Size consistency of a 2-RDM bound: one C–N σ bond and one N–H σ bond of allylamine with its C3–N bond stretched to 2.45 Å, far from the π electrons of carbamic acid with its C–O3 bond stretched to 1.95 Å

A. Allylamine (C₃H₇N, SMILES C=CCN, with its heavy atoms numbered from the left), with its C3–N bond stretched from 1.46 to 2.45 Å. Bond lengths in Å: N–H10 1.02. We keep 4 electrons in 4 atom-centred combinations of RHF/6-31G* orbitals, and freeze the other 28. They are 1 = sp(N→H10), 2 = s(H10), 3 = sp(C3→N), 4 = p(N→C3).

B. Carbamic acid (CH₃NO₂, SMILES NC(=O)O, with its heavy atoms numbered from the left), with its C–O3 bond stretched from 1.20 to 1.95 Å. Bond lengths in Å: N–C 1.35. We keep 6 electrons in 4 localized RHF/cc-pVDZ orbitals, and freeze the other 26. Filled in the mean field: 5 = p(O4), 6 = p(O3), 7 = π(N–C). Empty: 8 = π*(N–C).

H = Σ h_pq E_pq + ½ Σ (pq|rs)(E_pq E_rs − δ_qr E_ps), where E_pq = a_p†a_q + b_p†b_q, and a and b annihilate up and down electrons. Our bounds are for this finite model, defined by these rounded integrals, with h_pq = h_qp, (pq|rs) = (qp|rs) = (rs|pq) and all others zero. All energies are in millihartree.
h11 = −2126, h22 = −1507, h33 = −1072, h44 = −1819, h55 = −2172, h66 = −1926, h77 = −1970, h88 = −1738, h12 = −461, h13 = −4, h14 = −99, h23 = −14, h24 = −10, h34 = −85, h56 = −7, h57 = −53, h58 = −12, h67 = −14, h68 = 2, h78 = 45
(11|11) = 943, (11|22) = 527, (11|33) = 243, (11|44) = 662, (22|22) = 795, (22|33) = 194, (22|44) = 384, (33|33) = 605, (33|44) = 289, (44|44) = 669, (55|55) = 712, (55|66) = 185, (55|77) = 253, (55|88) = 382, (66|66) = 758, (66|77) = 187, (66|88) = 252, (77|77) = 583, (77|88) = 413, (88|88) = 542
(12|12) = 17, (13|13) = 1, (14|14) = 63, (24|24) = 7, (34|34) = 8, (57|57) = 5, (58|58) = 58, (67|67) = 1, (68|68) = 12, (78|78) = 86
(11|12) = 5, (11|13) = 2, (11|14) = 8, (11|23) = −3, (11|24) = 3, (11|34) = −21, (22|12) = 33, (22|13) = 2, (22|14) = 2, (22|23) = −9, (22|24) = −19, (22|34) = −2, (33|12) = −1, (33|14) = 14, (33|24) = 11, (33|34) = −12, (44|12) = −12, (44|13) = 1, (44|14) = 22, (44|24) = 13, (44|34) = −11, (55|56) = −6, (55|57) = −10, (55|58) = 112, (55|67) = 5, (55|68) = −18, (55|78) = −49, (66|56) = −5, (66|57) = 7, (66|58) = −19, (66|67) = −6, (66|68) = 66, (66|78) = −27, (77|56) = 4, (77|57) = −7, (77|58) = −40, (77|67) = −5, (77|68) = −21, (77|78) = 93, (88|56) = 5, (88|57) = 18, (88|58) = −47, (88|67) = 7, (88|68) = −29, (88|78) = −56
(12|14) = 2, (12|24) = −3, (12|34) = 2, (13|14) = −5, (14|23) = 1, (14|24) = 2, (14|34) = 3, (23|24) = 1, (23|34) = 1, (24|34) = 1, (56|57) = 1, (56|58) = −4, (56|68) = −1, (56|78) = −1, (57|58) = −12, (57|67) = 1, (57|68) = −1, (57|78) = −15, (58|67) = −1, (58|68) = 3, (58|78) = 7, (67|68) = −2, (67|78) = −7, (68|78) = 4

A and B are so far apart that they don't interact, but we treat them as one system, with one electron removed, so N = 9. Does the error of a lower bound add over the two, and how cheaply can we bound the energy E of the lowest doublet to within 1, using no density matrix that covers a whole molecule? The variational 2-RDM (two-electron reduced density matrix) lower bound, or bootstrap, is a semidefinite program. Its unknowns are the one- and two-body moments (expectation values), and it minimizes ⟨H⟩ under conditions that the true state meets. The moments that it finds, the minimizer, need not be those of any state. They can be taken real, and averaged over spin rotations, the changes of orbitals' signs that leave H unchanged and a common phase of A's orbitals. For an open shell, averaging over rotations makes the program smaller but the bound weaker. We start with the sum rules ⟨N⟩ = 9, ⟨E_pq N⟩ = 9⟨E_pq⟩ and ⟨S²⟩ = ¾, and with ⟨O†O⟩ ≥ 0 for every O that removes two electrons (the P condition), adds two (Q) or moves one (G). At each step we try further conditions, going on to larger ones, up to a limit, if none gains much. We shortlist them by their results, and from that list keep the cheapest that meets the target, or else the cheapest that gains at least half as much as the best.

For orbital 1, say, n1 = E11, m1 = 2 − n1, q1 = n1 − 1, S1 is its spin, and z1, s1 and d1 project on zero, single and double occupation. A configuration lists the number of electrons in each orbital. The upper bound comes from a trial state, here the lowest doublet eigenvector, at −12368.68. Its main configurations, with their weights rounded down, are 11012220 39.7%, 20012220 26.0%, 11102220 11.5%, 20102220 10.7%, 02012220 7.1%, 02102220 1.4%. Numbers are computed in floating point unless they are called proved. Proved bounds are rounded outwards. Unproved energies and gains can be off by 1 in their last digit, as we round them so that they add up. Working uses the printed numbers, an expectation value given without working uses the unrounded moments, and a 0 may be a small number rounded.

The best way to share the electrons is A with 3 electrons and spin ½, at −4763.73, and B with 6 electrons and spin 0, at −7604.95. On each alone, P, Q and G leave gaps of 1.26 and 0.00, which add up to 1.26. H has no terms that link A and B, so equally good minimizers can differ in the moments that do, and a difference or violation there may cost no energy.

Step 1. P, Q and G give −12399.71, which leaves a gap of 31.03. We show a few of the moments, rounded, in units of 10⁻³. We mostly pick ones that differ a lot from the trial state's, or that a test below depends on.
moment | meaning | trial state | minimizer
m6 | holes in p(O3) of B | 0 | 329
m6n8 | holes in p(O3) of B times electrons in π*(N–C) of B | 0 | 89
m7n8 | holes in π(N–C) of B times electrons in π*(N–C) of B | 31 | 90
q2n3 | excess electrons in s(H10) of A times electrons in sp(C3→N) of A | −99 | −177
S3·S4 | spin correlation of sp(C3→N) of A and p(N→C3) of A | −5 | −230
E34 | an electron from p(N→C3) of A to sp(C3→N) of A | 433 | 562
E87 | an electron from π(N–C) of B to π*(N–C) of B | −45 | −84
Against the trial state, the minimizer changes the terms of H that move no electrons by +33.3. Among the others, it saves most on moving an electron from p(N→C3) of A to sp(C3→N) of A (−33.9).

From the trial state to the minimizer, A's mean number of electrons goes 3.0000 → 3.4272, its variance 0.0000 → 0.0839 and its squared spin 0.7500 → 0.5085. A's energy changes by −192.10, and B's by +161.07.

At each step we separately build a bound on each molecule's own energy, and may reserve a numbered test for one of them, even if other kinds of test promise more. To find the other numbered tests, we scan thousands of simple inequalities at the minimizer, and pick a few that it breaks, favouring short ones with a large estimated gain.

(1) An odd number of electrons in p(O4) of B, π(N–C) of B and π*(N–C) of B leaves a net spin. With Y = m5 + 2 m6 + m7 − n8 − 1 and T = S5 + S7 + S8, Y + 2Tz is odd, so its square is at least 1, and averaging over rotations gives 3Y² + 4T² ≥ 3.
⟨Y²⟩ = ⟨1 − m5 − m7 + 3 n8 + 2 z5 + 8 z6 + 2 z7 + 2 d8 + 4 m5m6 + 2 m5m7 − 2 m5n8 + 4 m6m7 − 4 m6n8 − 2 m7n8⟩ = 1000 − 23 − 130 + 3(55) + 2(5) + 8(3) + 2(20) + 2(24) + 4(1) + 2(4) − 2(22) + 4(9) − 4(89) − 2(90) = 602
⟨T²⟩ = ⟨¾ s5 + ¾ s7 + ¾ s8 + 2 S5·S7 + 2 S5·S8 + 2 S7·S8⟩ = ¾(12) + ¾(90) + ¾(7) + 2(−3) + 2(−1) + 2(−5) ≈ 64
⟨3Y² + 4T² − 3⟩ = 3(602) + 4(64) − 3000 = −938, which is impossible. The trial state gives 0.

(2) X = m5 + m6 + m7 − n8, or 6 less the electrons in molecule B, takes integer values, so X² ≥ X.
⟨X⟩ = ⟨m5 + m6 + m7 − n8⟩ = 23 + 329 + 130 − 55 = 427
⟨X²⟩ = ⟨m5 + m6 + m7 + n8 + 2 z5 + 2 z6 + 2 z7 + 2 d8 + 2 m5m6 + 2 m5m7 − 2 m5n8 + 2 m6m7 − 2 m6n8 − 2 m7n8⟩ = 23 + 329 + 130 + 55 + 2(5) + 2(3) + 2(20) + 2(24) + 2(1) + 2(4) − 2(22) + 2(9) − 2(89) − 2(90) = 267
⟨½X(X − 1)⟩ = ½(267) − ½(427) = −80, which is impossible. The trial state gives 0.

(3) Let F be the part of H on molecule A.
Diagonalizing it for each number of electrons and spin that can occur there, and rounding down to eighths, shows that F is at least: (0, 0) 0, (1, ½) −2387.25, (2, 0) −3982.625, (2, 1) −3685, (3, ½) −4763.75, (3, 3/2) −4234.25, (4, 0) −5153, (4, 1) −5045.875, (4, 2) −4321, (5, ½) −4972, (5, 3/2) −4450.875, (6, 0) −4355.5, (6, 1) −4037.5, (7, ½) −3027.125, (8, 0) −1032.
With X = n1 + n2 + n3 + n4 − 3, it follows that F ≥ L = −4764 − 389 X. This is a subsystem constraint.
As plain numbers, the minimizer has ⟨F⟩ = −4955.83 and ⟨X⟩ = 0.4272, so ⟨F − L⟩ = −4955.83 + 4764 + 389(0.4272) ≈ −25.65, which is impossible. The trial state gives 0.27.

Erdahl's T1 condition is ⟨O†O + OO†⟩ ≥ 0 for any sum O of products of three annihilators. The three-body terms cancel. T2 is like T1, but for products of a creator followed by two annihilators. T2′ extends T2 by letting each of its two squares add its own single annihilators, on any of the same orbitals, to O. Braces limit O to some orbitals. Three sets in braces give the orbitals for each of O's three factors. We can ask that a few orbitals have a positive reduced density matrix, with only the electron numbers and spins that the other orbitals can complete. Its higher moments are new unknowns, shared with any other condition on those orbitals. A triangle inequality says that the probabilities of an occupation pattern on three spin orbitals and of its opposite have a nonnegative sum.
A condition's cost is its number of Lagrange multipliers: one for an equation or inequality, and r(r + 1)/2 for each spin block with r rows, which makes 6304 for P, Q and G. Its least eigenvalue is that of its matrix at the current minimizer, in the moments' units, with a row for each distinct product of operators. Its gain is the rise in the bound when we add it and solve again. A density matrix has a row for each allowed state. Higher moments are chosen to make the least eigenvalue as large as possible, even where kept conditions share them.
We usually include T1 or T2 on one whole molecule, drawn at random. To search for good orbitals for another condition, we estimate the gains of many choices, solve with up to three of the most promising, and list the best. Other candidates may just take the orbitals of a numbered test. In all we solve with 13 conditions, and list 10.
condition | cost | least eigenvalue | gain
(1) alone | 1 | – | 14.48
(3) alone | 1 | – | 24.12
(2) alone | 1 | – | 23.03
T2′ on {7,8}†{3}{3,4} | 108 | −22 | 3.44
T1 on {1,2,3}{2,3,4}{2,3,4} | 163 | −48 | 21.69
density matrices of {1,2,4}, {1,3,8}, {3,4,8} and {3,7,8} | 420 | −2.9 | 16.78
T1 on {1,2,3,4,6} | 875 | −49 | 22.39
density matrix of {1,3,4,8} | 944 | −0.75 | 15.59
all triangle inequalities | 1120 | −17 | 8.98
T2 on {5,6,7,8} | 2380 | −7.8 | 1.71
We keep (3) alone, and the gap falls to 6.91.

Step 2. The unit is now 10⁻⁴.
moment | meaning | trial state | minimizer
m6 | holes in p(O3) of B | 2 | 2161
m6n8 | holes in p(O3) of B times electrons in π*(N–C) of B | 4 | 641
n3n8 | electrons in sp(C3→N) of A times electrons in π*(N–C) of B | 48 | 696
S3·S4 | spin correlation of sp(C3→N) of A and p(N→C3) of A | −47 | −1404
E34 | an electron from p(N→C3) of A to sp(C3→N) of A | 4329 | 4905

A's mean number of electrons goes 3.0000 → 3.2837, its variance 0.0000 → 0.0870 and its squared spin 0.7500 → 0.6250. A's energy changes by −110.64, and B's by +103.73.

(4) This tests the amplitude for moving an electron from p(N→C3) of A to sp(C3→N) of A with the T2 operators u = E83a3 and v = E84a3, writing (u,v) for ⟨u†v + vu†⟩.
(u,u) = ⟨½ n8 + d3 − ½ n3n8⟩ = ½(407) + 33 − ½(696) = −111.5, which is already impossible
(v,v) = ⟨½ n3 + ½ n8 + ½ n3q4 − ½ n3n8 − ½ q4n8 − 2 S4·S8⟩ = ½(4844) + ½(407) + ½(−2760) − ½(696) − ½(41) − 2(−10) = 897
(u,v) = ⟨½ E34n3 + ½ E84E38⟩ = ½(282) + ½(−1) = 140.5
For O = 6u − v, (O,O) = 36(−111.5) + 897 − 12(140.5) = −4803, which is impossible. The trial state gives 2995. Mixing in 4803/7798 ≈ 62% of the trial state would repair it, so alone it can close at most that much of the gap.

(5) An orbital that is empty or doubly occupied acts as a spin ½ (Anderson's pseudospin), which adding a pair flips. W = ¼[(n3 − 1)(n8 − 1) + (E38² + E83²)] is a product of the pseudospins of sp(C3→N) of A and π*(N–C) of B. It is ¼ or −¾ if neither is singly occupied, and otherwise 0. So W ≤ ¼(1 − s3).
⟨¼(1 − s3) − W⟩ = ⟨¼ n8 + ½ d3 − ¼ n3n8 − ½ E83²⟩ = ¼(407) + ½(33) − ¼(696) − ½(0) ≈ −56, which is impossible. The trial state gives 37. So alone it can close at most 56/93 ≈ 60% of the gap.

(6) An odd number of electrons in π(N–C) of B and π*(N–C) of B leaves a net spin. With Y = 2 m6 + m7 − n8 − 1 and T = S7 + S8, Y + 2Tz is odd, so 3Y² + 4T² ≥ 3.
⟨Y²⟩ = ⟨1 − m7 + 3 n8 + 8 z6 + 2 z7 + 2 d8 + 4 m6m7 − 4 m6n8 − 2 m7n8⟩ = 10000 − 921 + 3(407) + 8(22) + 2(163) + 2(179) + 4(65) − 4(641) − 2(702) = 7452
⟨T²⟩ = ⟨¾ s7 + ¾ s8 + 2 S7·S8⟩ = ¾(594) + ¾(48) + 2(−29) = 423.5
⟨3Y² + 4T² − 3⟩ = 3(7452) + 4(423.5) − 30000 = −5950, which is impossible. The trial state gives 399.

We solve with 16 conditions, and list 12. From a long list like this one we also drop some at random, but never the best of all.
condition | cost | least eigenvalue | gain
(5) alone | 1 | – | 0.00
(4) alone | 1 | – | 0.00
density matrix of {3,8} | 15 | −28 | 0.00
T1 on {7}{5,8}{6,7,8} | 51 | −146 | 4.29
density matrix of {6,7,8} | 105 | −12 | 3.87
density matrix of {3,4,8} | 105 | −26 | 0.01
(6) for every choice of orbitals | 168 | – | 4.25
T1 on {5,6,7,8} | 220 | −165 | 4.66
density matrices of {3,4,8}, {3,7,8}, {5,7,8} and {6,7,8} | 420 | −26 | 5.75
T2 on {5,7,8}†{3,5,7}{3,7,8} | 1074 | −117 | 0.47
all triangle inequalities | 1120 | −129 | 3.67
T2 on {1,2,3,4} | 2380 | −58 | 0.00
We keep T1 on {7}{5,8}{6,7,8}, and the gap falls to 2.62.

Step 3.
moment | meaning | trial state | minimizer
m6 | holes in p(O3) of B | 2 | 768
m5n8 | holes in p(O4) of B times electrons in π*(N–C) of B | 67 | 179
m6n8 | holes in p(O3) of B times electrons in π*(N–C) of B | 4 | 458
S3·S4 | spin correlation of sp(C3→N) of A and p(N→C3) of A | −47 | −452
E34 | an electron from p(N→C3) of A to sp(C3→N) of A | 4329 | 4449

A's mean number of electrons goes 3.0000 → 3.0875, its variance 0.0000 → 0.0505 and its squared spin 0.7500 → 0.7164. A's energy changes by −34.30, and B's by +31.68.

(7) An odd number of electrons in molecule B leaves a net spin. With Y = m5 + m6 + m7 − n8 − 1 and T = S5 + S6 − S7 − S8, Y + 2Tz is odd, so 3Y² + 4T² ≥ 3.
⟨Y²⟩ = ⟨1 − m5 − m6 − m7 + 3 n8 + 2 z5 + 2 z6 + 2 z7 + 2 d8 + 2 m5m6 + 2 m5m7 − 2 m5n8 + 2 m6m7 − 2 m6n8 − 2 m7n8⟩ = 10000 − 125 − 768 − 279 + 3(296) + 2(43) + 2(7) + 2(97) + 2(136) + 2(3) + 2(16) − 2(179) + 2(300) − 2(458) − 2(408) = 8830
⟨T²⟩ = ⟨¾ s5 + ¾ s6 + ¾ s7 + ¾ s8 + 2 S5·S6 − 2 S5·S7 − 2 S5·S8 − 2 S6·S7 − 2 S6·S8 + 2 S7·S8⟩ = ¾(38) + ¾(753) + ¾(85) + ¾(25) + 2(0) − 2(−1) − 2(−2) − 2(−1) − 2(−1) + 2(−13) ≈ 660
⟨3Y² + 4T² − 3⟩ = 3(8830) + 4(660) − 30000 = −870, which is impossible. The trial state gives 14.4.

We solve with 13 conditions, and list 9.
condition | cost | least eigenvalue | gain
(7) alone | 1 | – | 0.61
density matrix of {6,7,8} | 105 | −9.4 | 1.34
T1 on {5,6,7,8} | 220 | −88 | 0.37
T1 on {1,2,3,4} | 220 | −149 | 0.00
density matrices of {1,3,8}, {3,4,8}, {3,7,8} and {6,7,8} | 420 | −9.4 | 1.34
density matrices of {3,4,8}, {3,7,8}, {5,7,8} and {6,7,8} | 420 | −9.4 | 1.48
T1 on {3,5,6,7,8} | 875 | −88 | 0.37
T2′ on {5,6,8}†{7,8}{5,6,7,8} | 1110 | −64 | 1.01
all triangle inequalities | 1120 | −86 | 0.14
The last addition has cut the gain of T1 on {5,6,7,8} from 4.66 to 0.37. We keep the density matrix of {6,7,8}, and the gap falls to 1.28.

Step 4.
moment | meaning | trial state | minimizer
m5n8 | holes in p(O4) of B times electrons in π*(N–C) of B | 67 | 178
m6n8 | holes in p(O3) of B times electrons in π*(N–C) of B | 4 | 82
S1·S4 | spin correlation of sp(N→H10) of A and p(N→C3) of A | 93 | 311
S2·S4 | spin correlation of s(H10) of A and p(N→C3) of A | −127 | −350
E85² | a pair from p(O4) of B to π*(N–C) of B | −802 | −1096
Against the trial state, the minimizer changes the terms of H that move no electrons by −8.58. Among the others, it saves most on moving a pair from p(O4) of B to π*(N–C) of B (−1.71), then a pair from sp(N→H10) of A to p(N→C3) of A (−1.17).

A's mean number of electrons goes 3.0000 → 3.0227, its variance 0.0000 → 0.0084 and its squared spin 0.7500 → 0.7486. A's energy changes by −9.11, and B's by +7.83.

(8) An odd number of electrons in p(O4) of B, π(N–C) of B and π*(N–C) of B leaves a net spin. With Y = m5 + 2 m6 + m7 − n8 − 1 and T = S5 − S7 − S8, Y + 2Tz is odd, so 3Y² + 4T² ≥ 3.
⟨Y²⟩ = ⟨1 − m5 − m7 + 3 n8 + 2 z5 + 8 z6 + 2 z7 + 2 d8 + 4 m5m6 + 2 m5m7 − 2 m5n8 + 4 m6m7 − 4 m6n8 − 2 m7n8⟩ = 10000 − 99 − 207 + 3(236) + 2(31) + 8(4) + 2(77) + 2(109) + 4(1) + 2(51) − 2(178) + 4(12) − 4(82) − 2(330) = 9678
⟨T²⟩ = ⟨¾ s5 + ¾ s7 + ¾ s8 − 2 S5·S7 − 2 S5·S8 + 2 S7·S8⟩ = ¾(37) + ¾(53) + ¾(19) − 2(−1) − 2(−2) + 2(−9) ≈ 70
⟨3Y² + 4T² − 3⟩ = 3(9678) + 4(70) − 30000 = −686, which is impossible. The trial state gives 9.

(9) X = m5 + m7 − n8, or 4 less the electrons in p(O4) of B, π(N–C) of B and π*(N–C) of B, takes integer values, so X² ≥ X.
⟨X⟩ = ⟨m5 + m7 − n8⟩ = 99 + 207 − 236 = 70
⟨X²⟩ = ⟨m5 + m7 + n8 + 2 z5 + 2 z7 + 2 d8 + 2 m5m7 − 2 m5n8 − 2 m7n8⟩ = 99 + 207 + 236 + 2(31) + 2(77) + 2(109) + 2(51) − 2(178) − 2(330) = 62
⟨½X(X − 1)⟩ = ½(62) − ½(70) = −4, which is impossible. The trial state gives 2.4. So alone it can close at most 4/6.4 ≈ 62% of the gap.

We solve with 11 conditions, and list 8.
condition | cost | least eigenvalue | gain
(8) alone | 1 | – | 0.51
(9) alone | 1 | – | 0.01
T1 on {5,7}{5,6,8}{6,7,8} | 181 | −11 | 0.14
T1 on {5,6,7,8} | 220 | −11 | 0.16
T2′ on {5,7}†{5,7}{5,7,8} | 274 | −11 | 0.07
T2 on {5,6,7}†{5,7}{5,7,8} | 345 | −8.7 | 0.07
density matrix of {2,5,7,8} | 944 | −0.36 | 0.14
all triangle inequalities | 1120 | −7.2 | 0.00
We keep (8) alone, and the gap falls to 0.77.

In place of our additions, the density matrices of {1,2,3,4} and {5,6,7,8} would treat each molecule exactly, cost 1888 and leave 0.00. Since H conserves A's number of electrons, we could also fix it with further sum rules, and take the least of the bounds for all possible numbers. For those nearest the trial state's, P, Q and G alone then give −11387.93 for 2, −12369.94 for 3 and −12352.44 for 4.

Our four additions cost 158, and meet the target. Leaving out each addition in turn would lose 11.80, 1.26, 0.97 and 0.51. For comparison, P, Q and G would leave 4.37 with all of T1 at a cost of 15792, or 17.68 with all of T2′ at a cost of 164856.

For the member of the multiplet with Sz = S, which S₊ annihilates, instead of the average over rotations, P, Q and G alone would cost 18200 and leave an energy gap of 17.77.

For the conditions that we kept, the Lagrange multipliers write H as a constant plus terms with nonnegative expectation values (a sum-of-squares certificate, too long to print). Rounding them and the trial state, checking in exact arithmetic and rounding the result outwards proves −12369.45 ≤ E ≤ −12368.68.
Evaluating the certificate in the trial state shows where the remaining gap is, rounded so as to add up: 0.07 in P, 0.01 in Q, 0.21 in G, 0.26 in (3), 0.07 in T1 on {7}{5,8}{6,7,8}, 0.14 in the density matrix of {6,7,8} and 0.01 in (8).